Local energies of the cluster chain in a field

Each site n ∈ ℤ has a spin ½, with Pauli matrices Xₙ, Yₙ, Zₙ, and

H = Σₙ [−ZₙXₙ₊₁Zₙ₊₂ − 1.5 Xₙ].

Bound the ground-state energy per site, e, by Barta's inequality with Jastrow functions.

Bounds are rounded outwards (lower ones down, upper ones and ⟨H⟩ up). Gaps come from the printed bounds.

No off-diagonal element in the z basis is positive. The ground state is then nonnegative, so for any ψ > 0, e is an average of the local energy Hψ/ψ per site over configurations, and at least its minimum.

For ψ = 1 the local energy is −2.5 on the repeated pattern ↑, −7/6 on ↑↑↓, −1.5 on ↑↑↑↓ and −0.5 on ↑↑↓↓, and a search of all patterns finds nothing lower than −2.5.

For ψ = Πₙ u^((1/2) ZₙZₙ₊₂), lowering Zₙ multiplies ψ by u^(−Zₙ₋₂ − Zₙ₊₂) (with the values before the move).

pattern | local energy | at u = 7/6
↑ | −2.5u⁻² | −1.8367
↑↑↓ | −1/3 − (5/6)u² | −1.4676
↑↑↑↓ | −0.25u⁻² − 1.25u² | −1.8851
↑↑↓↓ | −0.5u² | −0.6806

Each piece of the local energy depends on at most five consecutive spins, so a configuration is a path through overlapping words, and the lowest is a cycle. The table shows a few, including the lowest from a search of them all, the pattern ↑↑↑↓, so e ≥ −1.8851.

A matrix-product state of bond dimension 32 gives e ≤ −1.671. Each row below optimizes one factor for every product of z components of its type and of even degree. The factors printed above were simplified, so a row of the same type can do better. A gap is the distance to −1.671 as a fraction of |e| ≈ 1.671.

products | factors | e ≥ | gap | some lowest patterns | ⟨H⟩ in ψ | time
pairs, distance ≤ 1 | 1 | −2.5 | 50% | ↑, ↑↓ | −1.49999 | 0.01 s
pairs, distance ≤ 2 | 2 | −1.864 | 12% | ↑, ↑↓, ↑↑↑↓ | −1.610 | 0.01 s
pairs, distance ≤ 3 | 3 | −1.864 | 12% | ↑, ↑↓, ↑↑↑↓ | −1.610 | 0.01 s
pairs, distance ≤ 4 | 4 | −1.830 | 9.5% | ↑, ↑↓, ↑↑↑↑↑↓ | −1.611 | 0.02 s
pairs, distance ≤ 5 | 5 | −1.830 | 9.5% | ↑, ↑↓, ↑↑↑↑↑↓ | −1.611 | 0.01 s
pairs, distance ≤ 6 | 6 | −1.825 | 9.2% | ↑↑↑↓, ↑↑↑↑↑↑↑↓, ↑↑↑↑↑↓↑↓ | not computed | 0.07 s
degree ≤ 4, distance ≤ 5 | 15 | −1.722 | 3.1% | ↑, ↓, ↑↓ | −1.6703 | 0.09 s
degree ≤ 4, distance ≤ 6 | 26 | −1.702 | 1.9% | ↑, ↓, ↑↓ | not computed | 0.2 s

So local energies and that state give −1.702 ≤ e ≤ −1.671. The lower bound comes from the optimized factors of the row “degree ≤ 4, distance ≤ 6”, by a separate certificate that is not printed. For comparison, locally translation-invariant density matrices on six spins give e ≥ −1.716 (0.1 s), a gap of 0.045, which is 1.5 times wider than the 0.031 of local energies.